Density-matrix conditions for a C₁₀H₁₀ dication with one square in the Hubbard model

The neutral parent is C₁₀H₁₀, with the SMILES C=CC1=C(C=C)C(=C)C1=C. Its 10 carbons, numbered in that order, have one π orbital each, and the 10 bonds are 1–2–3–4–5–6, 7–8, 9–10, 3–9, 4–7 and 7–9. The Hamiltonian is H = −t Σ hᵢⱼ + U Σ nᵢ↑nᵢ↓, where hᵢⱼ = Σσ (c†ᵢσ cⱼσ + h.c.) hops along a bond. Here t = 1 and U = 8, so energies are in units of t.

We bound E₀, the lowest energy of this finite lattice model with eight π electrons and any spin, by minimizing ⟨H⟩ under conditions that every two-electron density matrix obeys. The dual solutions are verified in interval arithmetic.

Bounds are rounded outwards (lower ones down, upper ones up). Gaps, gains and their percentages come from the printed numbers.

The Hückel levels are ±2.450, ±1.335, ±1.261, ±0.715 and ±0.339, so eight free electrons close a shell below a gap of 0.376. The best determinant found, with Sᶻ = 1, gives E₀ ≤ −4.425 and a Lanczos vector of spin 0 over 44,100 determinants gives E₀ ≤ −5.988, a correlation energy of 1.563.

Averaged over spin rotations and the symmetry (1↔6, 2↔5, 3↔4, 7↔9, 8↔10), the one- and two-electron density matrices have 1355 distinct entries, which fix ⟨H⟩ and are tied by ⟨Σnᵢ⟩ = 8 and ⟨c†c(Σnᵢ − 8)⟩ = 0. Condition D asks for ⟨A†A⟩ ≥ 0 for every combination A of products cc, which gives blocks of 55 singlet and 45 triplet pairs. Alone, it lets all 28 electron pairs take the ground state of two electrons with the one-body terms divided by 7. That energy is at least −0.5969 for a singlet and −0.5408 for a triplet, so E₀ ≥ 28×(−0.5969) = −16.7132. This puts 6.77 electrons in one orbital.

Q does the same for c†c†, and G for c†c less a constant, with 100 charge and 100 spin operators. T1 and T2 ask for ⟨A†A + AA†⟩ ≥ 0 with A made of ccc or of c†cc, in which three-electron terms cancel. Here their terms lie on at most two atoms or on one of the 14 connected triples. Symmetry splits the blocks further.

conditions | largest block | seconds | E₀ ≥ | gap/correlation energy
DQ | 30 | 2.4 | −9.196 | 205%
DG | 50 | 8.1 | −7.224 | 79%
DQG | 50 | 9.7 | −6.968 | 63%
DQG + T1 | 59 | 12 | −6.650 | 42%
DQG + T2 terms within a bond | 50 | 10 | −6.860 | 56%
DQG + T2 terms on any two atoms | 140 | 13 | −6.521 | 34%
DQG + T1 + T2 | 182 | 25 | −6.335 | 22%

The optima found violate the missing conditions by these lowest eigenvalues, for A with a unit vector of coefficients over distinct products of spin orbitals.

optimum | Q (singlet, triplet) | G (charge, spin) | T1 (spin ½, 3/2) | T2 (spin ½, 3/2)
D | −2.6, −2.6 | −4.9, −20 | −2.6, −2.2 | −14, −13
DQ | imposed | −0.47, −0.63 | −0.12, −0.054 | −0.57, −0.57
DG | −0.10, ≥ 0 | imposed | −0.079, ≥ 0 | −0.091, −0.024
DQG | imposed | imposed | −0.047, ≥ 0 | −0.077, −0.028
DQG + T1 | imposed | imposed | imposed | −0.051, −0.027

A most violated T2 operator at the DQG optimum has 5%, 76% and 19% of its weight on one, two and three atoms. Of the 0.633 that T1 and T2 gain together, T1 alone brings 50% and T2 within bonds 17%. Taking one block out of DQG lowers its unrounded bound by 2.848 for D's singlets, 0.468 for G's spin block, 0.256 for Q's singlets, 0.064 for G's charge block and 0.031 for D's triplets, and by under 0.001 for Q's triplets. Some of the uncertified optimal moments compare with the symmetry-averaged trial state's as follows.

moment | DQ | DQG | all five | trial state
⟨n₁⟩ | 0.799 | 0.843 | 0.865 | 0.880
⟨n₂⟩ | 0.811 | 0.791 | 0.810 | 0.815
⟨n₃⟩ | 0.766 | 0.749 | 0.719 | 0.676
⟨n₇⟩ | 0.809 | 0.758 | 0.748 | 0.747
⟨n₈⟩ | 0.815 | 0.858 | 0.858 | 0.882
⟨n₁↑n₁↓⟩ | 0.003 | 0.008 | 0.014 | 0.016
⟨n₂↑n₂↓⟩ | 0.007 | 0.017 | 0.028 | 0.029
⟨n₃↑n₃↓⟩ | 0.003 | 0.014 | 0.022 | 0.023
⟨n₇↑n₇↓⟩ | 0.008 | 0.018 | 0.028 | 0.030
⟨n₈↑n₈↓⟩ | 0.004 | 0.006 | 0.010 | 0.011
⟨h₁₂⟩ | 1.254 | 0.926 | 0.893 | 0.920
⟨h₂₃⟩ | 0.961 | 0.831 | 0.840 | 0.802
⟨h₃₄⟩ | 0.637 | 0.665 | 0.683 | 0.584
⟨h₃₉⟩ | 0.807 | 0.693 | 0.727 | 0.780
⟨h₇₈⟩ | 1.175 | 0.853 | 0.824 | 0.784
⟨S₁·S₂⟩ | −0.854 | −0.346 | −0.400 | −0.453
⟨S₂·S₃⟩ | −0.442 | −0.196 | −0.185 | −0.144
⟨S₃·S₄⟩ | −0.155 | −0.094 | −0.094 | −0.064
⟨S₃·S₉⟩ | −0.297 | −0.111 | −0.110 | −0.127
natural occupation 3 | 1.850 | 1.581 | 1.590 | 1.535
natural occupation 4 | 1.551 | 1.095 | 1.113 | 1.304
natural occupation 5 | 0.207 | 0.646 | 0.644 | 0.625
natural occupation 6 | 0.150 | 0.376 | 0.384 | 0.394

As U varies, the first three rungs give these lower bounds.

U | best determinant | trial spin | E₀ ≤ | DQ | DG | DQG | last gap/correlation energy
−4 | −20.104 | 0 | −21.281 | −113.111 | −21.659 | −21.610 | 28%
1 | −9.878 | 0 | −10.054 | −10.503 | −10.101 | −10.087 | 19%
2 | −8.326 | 0 | −8.926 | −10.018 | −9.121 | −9.065 | 23%
4 | −6.135 | 0 | −7.418 | −9.550 | −8.031 | −7.890 | 37%
8 | −4.425 | 0 | −5.988 | −9.196 | −7.224 | −6.968 | 63%
16 | −3.923 | 0 | −5.043 | −8.973 | −6.794 | −6.448 | 125%